Two electrons in a plane and a fixed charge of 1.5, antisymmetric: a moment bootstrap for the energy, and which identities to add

Electrons 1 and 2 move in the xy plane around a fixed nucleus of charge 1.5. Their distances from it are a and b, and from each other u, and ∇ acts on the coordinates of both. E is the lowest level with orbital angular momentum 0 whose spatial wave function is antisymmetric in 1 and 2 and even under y → −y. In atomic units
  H = −∇²/2 + V, with V = −3/(2a) − 3/(2b) + 1/u.
A large variational calculation gives E ≈ −4.5863 (computed), and the continuum for this symmetry starts at −4.5. The task is to prove a lower bound without a basis set.

Use Hylleraas's coordinates s = a + b, t = a − b and u. Let p = ab, and let c = (a² + b² − u²)/(2ab) be the cosine of the angle at the nucleus. So V = 1/u − 3s/(2p), and the configurations are |t| ≤ u ≤ s. The lowest state is unique and has no nodes beyond those that its symmetry forces, so it is χ times a function of s, t and u that is even in t, where χ = st. As ∇²χ = 0, ∇²(χf) = χΔf, where Δf = ∇²f + 2∇χ·∇f/χ. Then
  |∇s|² = 2, |∇t|² = 2, |∇u|² = 2, ∇s·∇t = 0, ∇s·∇u = s(1 − c)/u, ∇t·∇u = t(1 + c)/u, Δs = 4/s + s/p, Δt = 4/t − t/p, Δu = 6/u.

Let ψ be the lowest state, ⟨X⟩ the mean of X with weight |ψ|², and g = ∇ ln(ψ/χ). For any function f, ⟨f(H − E)⟩ = 0, which after integrating by parts reads
  ⟨f|g|²/2 + f(V − E) − Δf/4⟩ = 0.
For any vector field Y, integrating by parts gives
  ⟨Y·g + div Y/2⟩ = 0,
where div includes the weight |χ|², so that div(h∇v) = ∇h·∇v + hΔv. Here Y and ∇f must stay bounded near the charges, have no jumps, and grow at most like a power, so that no boundary term is left. The bootstrap keeps a few of these identities, forgets that they come from a wave function, and allows any probability distribution of the configuration and of g that satisfies them. The bound is the lowest energy of any allowed distribution. An identity that this distribution already satisfies can't improve it alone. One that it violates may not either, if other distributions tie with it. To prove a bound, add the identities with multipliers, so that f and Y become sums, and κ multiplies the virial theorem, ⟨|g|²/2 − V′/2⟩ = 0, where V′ is the derivative of V with respect to a dilation, which multiplies each term by its degree in length. Completing the square in g gives
  ⟨f(V − E) − κV′/2 − Δf/4 + div Y/2 − |Y|²/(2(f + κ))⟩ ≤ 0, provided that f ≥ 0 and f + κ ≥ 0.
So if the function in these brackets is nowhere negative with E₀ in place of E, then (E − E₀)⟨f⟩ ≥ 0, and E ≥ E₀. “Proved” means that this was verified rigorously for all configurations by Bernstein subdivision. Proved bounds are rounded down, and the gaps and their percentages come from the bounds and E as printed. Limits are for ε → 0⁺, and a vanishing probability can still add to a mean that is large there. The distributions are rounded, so they meet even the kept identities only to within about 3% of their terms.

Each round scans a list of 25 simple identities for single additions, taking each f with its matching Y. It also looks for groups, by adding all the identities up to some degree and, if they gain, dropping the least useful in turn. It sets aside additions that gain too little, are numerically doubtful, or would bring more than 8 new identities or 20 in all. Of the rest it keeps the one with the largest estimate of ln(old gap/new gap)/(n + 1), even if another has a better bound. Here n is the number of identities added, and the gap is to the computed E. Any other additions shown are picked afterwards, and only if their bounds are worse and don't nearly tie. The tests on the distributions also come afterwards, and play no part in the choice.

Start with (1) and (2):
  (1) f = 1: ⟨|g|²⟩/2 + ⟨1/u⟩ − 3⟨s/p⟩/2 − E = 0.
  (2) Y = ∇s: ⟨∇s·g⟩ + 2⟨1/s⟩ + ⟨s/p⟩/2 = 0.
With f = 1 and Y = 3∇s, E ≥ −9 is proved, which leaves a gap of 4.4 to the computed E.
The allowed distribution with the lowest energy is about this one (computed), which no wave function has:
  probability 1 at s = 1/ε, t = 0, u = 1/ε (both far away, in line on opposite sides of the nucleus), with g = −3∇s
  probability 6ε at s = 2 + ε, t = 2, u = 2 (electron 2 at the nucleus, in line on the same side of the nucleus), with g = −3∇s

Round 1. Some of the candidate identities, tested on this distribution with E = −9:
  (3) f = u: ⟨u|g|²⟩/2 − 3⟨1/u⟩/2 + 1 − 3⟨su/p⟩/2 − E⟨u⟩ = 0.
    Here the left side tends to +∞.
  (4) f = s: ⟨s|g|²⟩/2 − ⟨1/s⟩ + ⟨s/u⟩ − ⟨s/p⟩/4 − 3⟨s²/p⟩/2 − E⟨s⟩ = 0.
    Here the left side tends to +∞.
  (5) Y = s∇s: ⟨s∇s·g⟩ + 3 + ⟨s²/p⟩/2 = 0.
    Here the left side tends to −∞.
  (6) The virial theorem, from ⟨[H, G]⟩ = 0 for the generator G of dilations: ⟨|g|²⟩/2 + ⟨1/u⟩/2 − 3⟨s/p⟩/4 = 0.
    Here the left side is 9.00 + 0 − 9.00 ≈ 0.00.
  (7) f = su: ⟨su|g|²⟩/2 + ⟨s(c − 4)/u⟩/2 − ⟨u/s⟩ + ⟨s⟩ − ⟨su/p⟩/4 − 3⟨s²u/p⟩/2 − E⟨su⟩ = 0.
    Here the left side tends to +∞.
  (8) Y = su∇s: ⟨su∇s·g⟩ + ⟨s²(1 − c)/u⟩/2 + 3⟨u⟩ + ⟨s²u/p⟩/2 = 0.
    Here the left side tends to −∞.
  (9) Y = u∇s: ⟨u∇s·g⟩ + ⟨s(1 − c)/u⟩/2 + 2⟨u/s⟩ + ⟨su/p⟩/2 = 0.
    Here the left side tends to −∞.
  (10) Y = ∇u: ⟨∇u·g⟩ + 3⟨1/u⟩ = 0.
    Here the left side is −6.00 + 0 ≈ −6.00.
  (11) Y = t∇t: ⟨t∇t·g⟩ + 3 − ⟨t²/p⟩/2 = 0.
    Here the left side is 0 + 3.0 − 12.0 ≈ −9.0.
Adding identities to those kept so far would give (computed):
  (6): no gain (meaning under about 1% of what is left to gain)
  (7) and (8): no gain
  (3) and (9): no gain
  (10): no gain
  (3), (4), (5) and (11): E ≥ −4.8
Keep (3), (4), (5) and (11). Leaving one of them out would give, for example (computed):
  (3), (4) and (5) alone: no gain
With f = 1 + 3.2s + 0.63u and Y = (5 + 7s)∇s − 4.6t∇t, E ≥ −4.79 is proved, which leaves a gap of 0.20.
The allowed distribution with the lowest energy is about this one (computed), which no wave function has:
  probability 1 at s = 3, t = 2.7, u = 3 (in line on opposite sides of the nucleus), with g = −2.08∇s + 0.994∇t
  probability 0.15ε² at s = 1/ε² + 1/ε, t = 0, u = 1/ε (both far away, in the same direction from the nucleus), with g = −2.19∇s
  probability 0.089ε at s = 1/ε + 63, t = 1/ε, u = 1/ε + 63 (electron 1 far away, in line on opposite sides of the nucleus), with g = −1.83∇s + 1.2∇t
  probability 0.078ε² at s = ε + ε², t = 0, u = ε² (both at the nucleus, in the same direction from the nucleus), with g = −5∇s

Round 2. Some of the candidate identities, tested on this distribution with E = −4.79:
  (12) Y = u∇u: ⟨u∇u·g⟩ + 4 = 0.
    Here the left side is −12.8 + 4.0 ≈ −8.8.
  (13) f = u²: ⟨u²|g|²⟩/2 − 4 + ⟨u⟩ − 3⟨su²/p⟩/2 − E⟨u²⟩ = 0.
    Here the left side tends to +∞.
  (14) f = t²: ⟨t²|g|²⟩/2 − 3 + ⟨t²/u⟩ + ⟨t²/p⟩/2 − 3⟨st²/p⟩/2 − E⟨t²⟩ = 0.
    Here the left side tends to +∞.
  (15) Y = t²∇s: ⟨t²∇s·g⟩ + 2⟨t²/s⟩ + ⟨st²/p⟩/2 = 0.
    Here the left side tends to −∞.
  (7) as above.
    Here the left side tends to +∞.
  (16) Y = st∇t: ⟨st∇t·g⟩ + 3⟨s⟩ − ⟨st²/p⟩/2 = 0.
    Here the left side tends to +∞.
  (8) as above.
    Here the left side tends to −∞.
  (10) as above.
    Here the left side is −4.16 + 1.23 ≈ −2.93.
Adding identities to those kept so far would give (computed):
  (12): E ≥ −4.781
  (10): E ≥ −4.780
  (7), (8), (13), (14), (15) and (16): E ≥ −4.654
Keep (7), (8), (13), (14), (15) and (16). Leaving one of them out would give, for example (computed):
  (7), (13), (14), (15) and (16) alone: E ≥ −4.691
  (7), (8), (13), (14) and (15) alone: E ≥ −4.778
With f = 1 + 6.29s + 0.632u + 1.21su + 1.24t² − 0.55u² and Y = (6.15 + 14.6s + su + 2.3t²)∇s + (−5.6t − 2.4st)∇t, E ≥ −4.657 is proved, which leaves a gap of 0.071.
One more round was tried, but did not end in a better proved bound.

With 12 identities, the gap is 1.6% of the first one, and 82% of the binding energy.